Proving the ground-state spin of a seven-site cluster with nine bonds as the repulsion varies

The seven sites have one orbital each, and the nine bonds are 1–2–3–4, 6–7, 1–3, 1–6, 2–4, 2–5 and 3–5. The Hamiltonian is H = −t Σ hᵢⱼ + U Σ nᵢ↑nᵢ↓, where hᵢⱼ = Σσ (c†ᵢσ cⱼσ + h.c.) hops along a bond. Here t = 1, so energies are in units of t.

E(S) is the finite model's lowest energy with eight electrons and total spin S. Which spin is lowest at each point of 4 ≤ U ≤ 24?

Lower bounds are rounded down, intervals where the spin is proved are rounded inwards, and those that contain a crossing outwards. Percentages come from the printed intervals.

The one-electron levels are −3.054, −1.283, 0 (twice), 1, 1.188 and 2.148, so eight free electrons close a shell below a gap of 1.000. Values on a grid prove nothing in between, but each E is a minimum of functions linear in U, and so is concave. It therefore lies above the chord through any two lower bounds, between their points, and below the straight line ⟨H(U)⟩ of any one trial state, whose slope is that state's number of doubly occupied sites. The lower bounds below come from verified Cholesky factorizations (the numbers of multiplets are 490 for S = 0, 588 for S = 1 and 140 for S = 2; 1.3 s in all), and the lines from the lowest state at each point, rounded upwards.

U | E(0) ≥ | line above E(0) | E(1) ≥ | line above E(1) | E(2) ≥ | line above E(2) | other spins ≥
4 | −1.0098 | −6.5515 + 1.3855U | −0.9259 | −6.424 + 1.3746U | −0.4750 | −5.5909 + 1.2791U | 0.9459
6 | 1.6062 | −5.856 + 1.2438U | 1.6460 | −5.6447 + 1.2152U | 1.9439 | −4.9845 + 1.1548U | 2.9459
7 | 2.8257 | −5.5562 + 1.1975U | 2.8361 | −5.3383 + 1.1678U | 3.0798 | −4.755 + 1.1193U | 3.9459
8 | 4.0047 | −5.2913 + 1.1621U | 3.9859 | −5.0822 + 1.1336U | 4.1858 | −4.5668 + 1.0941U | 4.9459
9.5 | 5.7168 | −4.9537 + 1.1233U | 5.6577 | −4.774 + 1.0981U | 5.8063 | −4.3438 + 1.0685U | 6.4459
12 | 8.4690 | −4.5185 + 1.0824U | 8.3547 | −4.4037 + 1.0633U | 8.4430 | −4.0801 + 1.0436U | 8.9459
16 | 12.6779 | −3.8347 + 1.0321U | 12.5456 | −4.0284 + 1.0359U | 12.5740 | −3.8181 + 1.0246U | 12.9459
19 | 15.7571 | −3.6565 + 1.0218U | 15.6360 | −3.8427 + 1.0252U | 15.6357 | −3.6921 + 1.0173U | 15.9459
20 | 16.7777 | −3.611 + 1.0195U | 16.6598 | −3.792 + 1.0226U | 16.6521 | −3.6584 + 1.0156U | 16.9459
24 | 20.8415 | −3.4723 + 1.0131U | 20.7339 | −3.6272 + 1.0151U | 20.7036 | −3.5521 + 1.0107U | 20.9459

The lines above E(2) from U = 20 and 24 meet at U ≈ 21.6939, at a height of 18.3739. The nearest rival chord, under E(1), is at 18.3851 there and clears both ends too, so S = 2 on that whole interval. Between U = 6 and 4, the chord under E(1) minus the line −5.856 + 1.2438U above E(0) goes from 0.0392 to −0.0451, which gives S = 0 from 6 down to 5.07. Between U = 8 and 7, the chord under E(0) minus the line −5.0822 + 1.1336U above E(1) goes from 0.0181 to −0.0273, which gives S = 1 from 8 down to 7.61. Between U = 20 and 19, the chord under E(1) minus the line −3.6584 + 1.0156U above E(2) goes from 0.0062 to −0.0020, which gives S = 2 from 20 down to 19.244. The points were chosen one at a time, each near the middle of a long stretch that was still open. Using every interval's chords and the lines from its two ends, they decide this much:

point added | proved | share of the range left open
4 and 24 | S = 0 on (4, 4.27); S = 2 on (23.6, 24) | 97%
12 | S = 0 on (4, 4.37); S = 1 on (11.07, 14.09); S = 2 on (22.61, 24) | 76%
20 | S = 0 on (4, 4.37); S = 1 on (11.07, 14.34); S = 2 on (19.73, 24) | 60%
8 | S = 0 on (4, 4.53); S = 1 on (7.85, 9.03) and (9.86, 14.34); S = 2 on (19.73, 24) | 48%
16 | S = 0 on (4, 4.53); S = 1 on (7.85, 9.03) and (9.86, 17.7); S = 2 on (19.53, 24) | 30%
6 | S = 0 on (4, 4.83) and (5.07, 6.53); S = 1 on (7.73, 9.03) and (9.86, 17.7); S = 2 on (19.53, 24) | 21%
19 | S = 0 on (4, 4.83) and (5.07, 6.53); S = 1 on (7.73, 9.03) and (9.86, 18.91); S = 2 on (19.1, 24) | 12%
7 | S = 0 on (4, 4.83) and (5.07, 7.2); S = 1 on (7.61, 9.03) and (9.86, 18.91); S = 2 on (19.1, 24) | 8.4%
9.5 | S = 0 on (4, 4.83) and (5.07, 7.2); S = 1 on (7.61, 18.91); S = 2 on (19.1, 24) | 4.2%

The singlet and the triplet cross somewhere in 7.20 ≤ U ≤ 7.61. At U = 7 their lines' slopes are 1.1975 and 1.1678, so raising U favours the triplet. The triplet and the quintet cross somewhere in 18.91 ≤ U ≤ 19.10. At U = 19 their lines' slopes are 1.0252 and 1.0173, so raising U favours the quintet.